Consistent marginals for the spin-1 Heisenberg J₁–J₂ chain with a field along z

Each site n ∈ ℤ has a spin Sₙ of length 1 (ħ = 1), and

H = Σₙ [Sₙ·Sₙ₊₁ + 0.25 Sₙ·Sₙ₊₂ − 2 Sᶻₙ].

Bound the ground-state energy per site, e, by requiring a cluster's density matrix to look translation invariant.

Gaps and percentages come from the printed, rounded numbers, unless stated otherwise.

On S₁…S₄, sharing each term equally among its copies gives

K = (1/3) (S₁·S₂ + S₂·S₃ + S₃·S₄) + (1/8) (S₁·S₃ + S₂·S₄) − (1/2) (Sᶻ₁ + Sᶻ₂ + Sᶻ₃ + Sᶻ₄),

whose translates add up to H. The lowest sectors of K begin at −1.734 for total Sᶻ = 1 (16 states), −1.7712 for 2 (10) and −1.435 for 3 (4). So e ≥ −1.772 (bounds are verified and rounded outwards). Averaged over translations, the true state has the same reduced density matrix (marginal) on S₁S₂S₃ and S₂S₃S₄, and minimizing ⟨K⟩ under that condition raises the bound to −1.549. To see what matters, each row below requires one more operator to have the same mean on all its copies in the cluster. Each was picked for its gain and simplicity, from up to 13 tried at that step.

operator | copies' means in the previous optimal density matrix | e ≥ | part of the full gain so far | lost if only this row is dropped (from unrounded values)
Sᶻₙ | 0.90, 0.10, 0.10, 0.90 | −1.596 | 79% | 7%
Sₙ·Sₙ₊₁ | −1.43, −0.93, −1.43 | −1.566 | 92% | 2%
(Sₙ·Sₙ₊₁)² | 1.87, 2.27, 1.87 | −1.563 | 94% | 0.5%
Sᶻₙ(Sᶻₙ₊₁)² | 0.15, 0.13, 0.05 | −1.561 | 95% | 1%
SˣₙSˣₙ₊₁Sᶻₙ₊₂ + SʸₙSʸₙ₊₁Sᶻₙ₊₂ | −0.489, −0.556 | −1.557 | 96% | 2%
(Sᶻₙ)²Sᶻₙ₊₁ | 0.109, 0.122, 0.138 | −1.556 | 97% | 0.6%

The multipliers of these conditions add terms that cancel between translates. Rounded, they give the certificate

K′ = 0.19 S₁·S₂ + 0.49 S₂·S₃ + 0.32 S₃·S₄ + 0.125 S₁·S₃ + 0.125 S₂·S₄ − 0.26 Sᶻ₁ − 0.6 Sᶻ₂ − 0.56 Sᶻ₃ − 0.58 Sᶻ₄ + 0.03 (S₂·S₃)² − 0.03 (S₃·S₄)² + 0.09 Sᶻ₁(Sᶻ₂)² + 0.01 Sᶻ₂(Sᶻ₃)² − 0.1 Sᶻ₃(Sᶻ₄)² + 0.16 (Sˣ₁Sˣ₂Sᶻ₃ + Sʸ₁Sʸ₂Sᶻ₃) − 0.16 (Sˣ₂Sˣ₃Sᶻ₄ + Sʸ₂Sʸ₃Sᶻ₄) − 0.03 (Sᶻ₁)²Sᶻ₂ − 0.1 (Sᶻ₂)²Sᶻ₃ + 0.13 (Sᶻ₃)²Sᶻ₄.

The lowest sectors of K′ begin at −1.553 for total Sᶻ = 0, −1.555 for 1 and −1.557 for 2. So e ≥ −1.557. The last row's −1.556 uses the multipliers before rounding, and the full −1.549 uses all the conditions, in separate certificates.

Matrix-product states of bond dimension χ give e ≤ −1.484 (χ = 2), −1.517 (χ = 4), −1.521 (χ = 8) and −1.522 (χ = 16 to 32). The best product state found has −1.250, so the correlation energy is about 0.272. The table's three lower bounds impose no condition, equal means for the terms of H, and equal marginals. The gap from the third to −1.522 is given relative to the correlation energy.

cluster | states | no condition | terms of H | marginals | gap | time
S₁S₂S₃ | 27 | −23/12 | −1.628 | −1.627 | 39% | 0.08 s
S₁…S₄ | 81 | −1.772 | −1.566 | −1.549 | 9.9% | 0.1 s
S₁…S₅ | 243 | −1.700 | −1.555 | −1.544 | 8.1% | 0.4 s

Hence −1.544 ≤ e ≤ −1.522. The lower bound comes from the marginals on S₁…S₅, by a separate certificate that is not printed. On S₁…S₅, operators outside H close 33% of the gap left at −1.555.

uncertified mean | optimum on 4 spins | on 5 | trial state
Sₙ·Sₙ₊₁ | −1.044 | −1.041 | −0.975
Sₙ·Sₙ₊₂ | 0.724 | 0.662 | 0.669
Sᶻₙ | 0.343 | 0.334 | 0.357
(Sₙ·Sₙ₊₁)² | 2.144 | 2.145 | 1.983
Sᶻₙ(Sᶻₙ₊₁)² | 0.135 | 0.131 | 0.132
SˣₙSˣₙ₊₁Sᶻₙ₊₂ + SʸₙSʸₙ₊₁Sᶻₙ₊₂ | −0.522 | −0.499 | −0.472
(Sᶻₙ)²Sᶻₙ₊₁ | 0.135 | 0.131 | 0.132

The optimum has entropy 1.60 bits on S₁…S₄ but 1.93 on S₁S₂S₃, a drop that no translation-invariant state can have. On S₁…S₅ the drop is 0.49 bits.

With coefficient g on O = Sᶻₙ, equal marginals within S₁…S₅ and freshly optimized trial states with χ ≤ 16 give:

g | e ≥ | e ≤ | product state | gap | ⟨O⟩ at the optimum | in the trial state
−0.5 | −1.2377 | −1.2330 | −0.7812 | 1.0% | 0.007 | 0.000
−1 | −1.298 | −1.267 | −0.875 | 7.9% | 0.200 | 0.151
−2 | −1.544 | −1.522 | −1.250 | 8.1% | 0.334 | 0.358
−3 | −2.030 | −2.013 | −1.875 | 12% | 0.633 | 0.633
−4 | −2.750001 | −2.749999 | −2.750000 | too little correlation energy | 0.879 | 1.000